Stacking of close-packed layers, with V₂, V₃ and V₄

An infinite stack of close-packed layers has each layer in position A, B or C, unlike the one below. Let δₖ be 1 if layers i − k and i have the same position, and 0 otherwise. The energy is the sum over i of w = V₂δ₂ + V₃δ₃ + V₄δ₄. Bound the least energy per layer, E₀, over all sequences, for (V₂, V₃, V₄) = (3, 2, −2), (−2, 2, 1) and (−3, 1, 1).

Call a layer h if its two neighbours have the same position, and c otherwise. Then δ₂ = 1 after h, δ₃ = 1 after cc and δ₄ = 1 after chc, hch or hhh. A sequence is a walk v → v′ on 4 states, the last two symbols, and w(x) is the cost of appending x. For any function u, u(v′) − u(v) telescopes, so E₀ ≥ min [w + u(v′) − u(v)] over all steps. Any cycle's mean cost is an upper bound, and the best u reaches the minimum mean cycle.

For (3, 2, −2), no step is cheaper than appending c to ch, so E₀ ≥ −2.

v | w(c) | w(h)
cc | 2 | 3
ch | −2 | 3
hc | 2 | 1
hh | 0 | 1

Write the state as ab, with c = +1 and h = −1. A linear program finds the best polynomial u of each degree.
Degree 1, 2 coefficients: u = −3a/4 gives E₀ ≥ −1/2. Then no excess Δ = w + u(v′) − u(v) + 1/2 is negative:

v | u | Δ(c) | Δ(h)
cc | −3/4 | 5/2 | 7/2
ch | −3/4 | 0 | 5
hc | 3/4 | 1 | 0
hh | 3/4 | 1/2 | 3/2

Δ vanishes along ch → hc → ch, which repeats (ch), the polytype 4H with layers ABCB, so E₀ = (V₂ + 2V₄)/2 = −1/2. No other cycle ties. A cheapest fault, …(ch) cch (ch)…, pays 1 on hc → cc and 7/2 on cc → ch, or 9/2 in all. Now vary V₄ alone. As E₀ is concave, certificates at the crossings and limits (not shown) prove the whole table.

a ground state | E₀ | range
(ch) = 4H | (3 + 2V₄)/2 | V₄ ≤ 1/4
(cch) = 6H | (5 + V₄)/3 | 1/4 ≤ V₄ ≤ 1
(c) = 3C | 2 | V₄ ≥ 1

For (−2, 2, 1), no step is cheaper than appending h to cc, so E₀ ≥ −2.

v | w(c) | w(h)
cc | 2 | −2
ch | 1 | −2
hc | 2 | −1
hh | 0 | −1

Degree 1, 2 coefficients: u = (−a − b)/2 gives E₀ ≥ −1. Then no excess Δ = w + u(v′) − u(v) + 1 is negative:

v | u | Δ(c) | Δ(h)
cc | −1 | 3 | 0
ch | 0 | 2 | 0
hc | 0 | 2 | 0
hh | 1 | 0 | 0

Δ vanishes along hh → hh, which repeats (h), the polytype 2H with layers AB, so E₀ = V₂ + V₄ = −1. Other cycles, such as (chh) = 9R, have no excess either. In all, 4 steps on 3 states lie on such cycles. The largest eigenvalue of their adjacency matrix is the root 1.4656 of x³ − x² − 1, whose logarithm, 0.382, is the residual entropy per layer. Now vary V₄ alone.

a ground state | E₀ | range
(h) = 2H | V₄ − 2 | V₄ ≤ 1
(chh) = 9R | (V₄ − 4)/3 | 1 ≤ V₄ ≤ 5/2
(cchh) = 12R | −1/2 | V₄ ≥ 5/2

For (−3, 1, 1), no step is cheaper than appending h to cc, so E₀ ≥ −3.

v | w(c) | w(h)
cc | 1 | −3
ch | 1 | −3
hc | 1 | −2
hh | 0 | −2

Degree 1, 2 coefficients: u = −a − b gives E₀ ≥ −2. Then no excess Δ = w + u(v′) − u(v) + 2 is negative:

v | u | Δ(c) | Δ(h)
cc | −2 | 3 | 1
ch | 0 | 3 | 1
hc | 0 | 1 | 0
hh | 2 | 0 | 0

Δ vanishes along hh → hh, which repeats (h), the polytype 2H with layers AB, so E₀ = V₂ + V₄ = −2. No other cycle ties. A cheapest fault, …(h) chh (h)…, pays 1 on ch → hh. Now vary V₄ alone.

a ground state | E₀ | range
(h) = 2H | V₄ − 3 | V₄ ≤ 3/2
(chh) = 9R | (V₄ − 6)/3 | 3/2 ≤ V₄ ≤ 9/4
(cchh) = 12R | −5/4 | V₄ ≥ 9/4